A one-dimensional mixture of one Bose gas and two Fermi gases with contact repulsion

Spinless particles fill an infinite line, with ħ = 1, total density 1 and pair potentials λc δ(x − x′). We bound the ground-state energy per particle, E, at λ = 0.05, 0.1, 0.5 and 5.

Species | Density | Mass | c with A | c with B | c with C
A (boson) | 0.4 | 1 | 4 | 2 | 3
B (fermion) | 0.5 | 1 | 2 | – | 3
C (fermion) | 0.1 | 1 | 3 | 3 | –

Bounds on E and e(γ) are rounded outwards (lower ones down, upper ones up). Gaps come from the printed numbers.

A Lieb–Liniger gas of density n, inverse mass μ and coupling g has the energy density μn³e(γ)/2, with γ = g/(μn). Here e rises from γ at weak coupling to π²/3, and is enclosed from its integral equation, at the unrounded γ. The lowest state of any symmetry is bosonic, so this is a lower bound for any set of species that share μ and g. Split H into such pieces, where the μ's of those that hold a species add to at most its 1/mass, and the g's of those that hold a pair to at most its λc. The pieces' energies add to a lower bound. Like fermions never meet, so their coupling counts as ∞.

λ | Piece | n | μ | g | γ | e(γ) ≥ | Energy
0.05 | ABC | 1 | 0.043 | 0.1 | 2.33 | 1.1580 | 0.02490
0.05 | AC | 0.5 | 0.29 | 0.05 | 0.345 | 0.26653 | 0.00483
0.05 | BC | 0.6 | 0.006 | 0.05 | 13.9 | 2.5264 | 0.00164
0.05 | A | 0.4 | 0.667 | 0.05 | 0.187 | 0.15524 | 0.00331
0.05 | B | 0.5 | 0.951 | ∞ | ∞ | 3.2898 | 0.19554
0.05 | C | 0.1 | 0.661 | ∞ | ∞ | 3.2898 | 0.00109
So E ≥ 0.2313.
0.1 | ABC | 1 | 0.086 | 0.2 | 2.33 | 1.158 | 0.0498
0.1 | AC | 0.5 | 0.42 | 0.1 | 0.476 | 0.3512 | 0.0092
0.1 | BC | 0.6 | 0.012 | 0.1 | 13.9 | 2.526 | 0.0033
0.1 | A | 0.4 | 0.494 | 0.1 | 0.506 | 0.3696 | 0.0058
0.1 | B | 0.5 | 0.902 | ∞ | ∞ | 3.289 | 0.1854
0.1 | C | 0.1 | 0.482 | ∞ | ∞ | 3.289 | 0.0008
So E ≥ 0.254.
0.5 | ABC | 1 | 0.4 | 1 | 2.50 | 1.211 | 0.2422
0.5 | AC | 0.5 | 0.35 | 0.5 | 2.86 | 1.313 | 0.0287
0.5 | BC | 0.6 | 0.06 | 0.5 | 13.9 | 2.526 | 0.0164
0.5 | A | 0.4 | 0.25 | 0.5 | 5.00 | 1.768 | 0.0141
0.5 | B | 0.5 | 0.54 | ∞ | ∞ | 3.289 | 0.1110
0.5 | C | 0.1 | 0.19 | ∞ | ∞ | 3.289 | 0.0003
So E ≥ 0.412.
5 | ABC | 1 | 1 | 10 | 10.0 | 2.310 | 1.1550
So E ≥ 1.155. Unused coupling: AA 10, AC 5, BC 5.

From above, a group of species shares one Lieb–Liniger wavefunction, with μ averaged over its particles and g over its pairs. Groups that overlap are independent, and add the mean field λc n n′ for each two of their species. Separate domains divide the line; n is then the density inside one, and its energy is weighted by its share.

λ | Group | Domain (share) | n | μ | g | γ | e(γ) ≤ | Energy
0.05 | A | 1 (1) | 0.4 | 1 | 0.2 | 0.500 | 0.3660 | 0.01171
0.05 | B | 1 (1) | 0.5 | 1 | ∞ | ∞ | 3.290 | 0.20563
0.05 | C | 1 (1) | 0.1 | 1 | ∞ | ∞ | 3.290 | 0.00165
Mean field adds 0.03350, so E ≤ 0.2525.
0.1 | A | 1 (1) | 0.4 | 1 | 0.4 | 1.00 | 0.6393 | 0.0205
0.1 | B | 1 (1) | 0.5 | 1 | ∞ | ∞ | 3.290 | 0.2056
0.1 | C | 1 (1) | 0.1 | 1 | ∞ | ∞ | 3.290 | 0.0016
Mean field adds 0.0670, so E ≤ 0.295.
0.5 | A | 1 (1) | 0.4 | 1 | 2 | 5.00 | 1.769 | 0.0566
0.5 | B | 1 (1) | 0.5 | 1 | ∞ | ∞ | 3.290 | 0.2056
0.5 | C | 1 (1) | 0.1 | 1 | ∞ | ∞ | 3.290 | 0.0016
Mean field adds 0.3350, so E ≤ 0.599.
5 | A | 1 (0.38) | 20/19 | 1 | 20 | 19.0 | 2.700 | 0.5983
5 | BC | 2 (0.62) | 30/31 | 1 | ∞ | ∞ | 3.290 | 0.9243
So E ≤ 1.523.

Method | λ = 0.05 | λ = 0.1 | λ = 0.5 | λ = 5
E ≥, pieces of one species (0.02 s per λ) | 0.2189 | 0.227 | 0.263 | 0.304
E ≥, pieces of up to two species (0.06 s) | 0.2278 | 0.248 | 0.380 | 0.870
E ≥, pieces of up to three species (0.07 s) | 0.2313 | 0.254 | 0.412 | 1.155
E ≤, all independent | 0.2525 | 0.295 | 0.599 | 3.655
E ≤, one group | 1.6450 | 1.645 | 1.645 | 1.645
E ≤, all apart | 0.5790 | 0.672 | 1.018 | 1.524
E ≤, best grouping | 0.2525 | 0.295 | 0.599 | 1.523
best gap/upper bound | 8.4% | 14% | 31% | 24%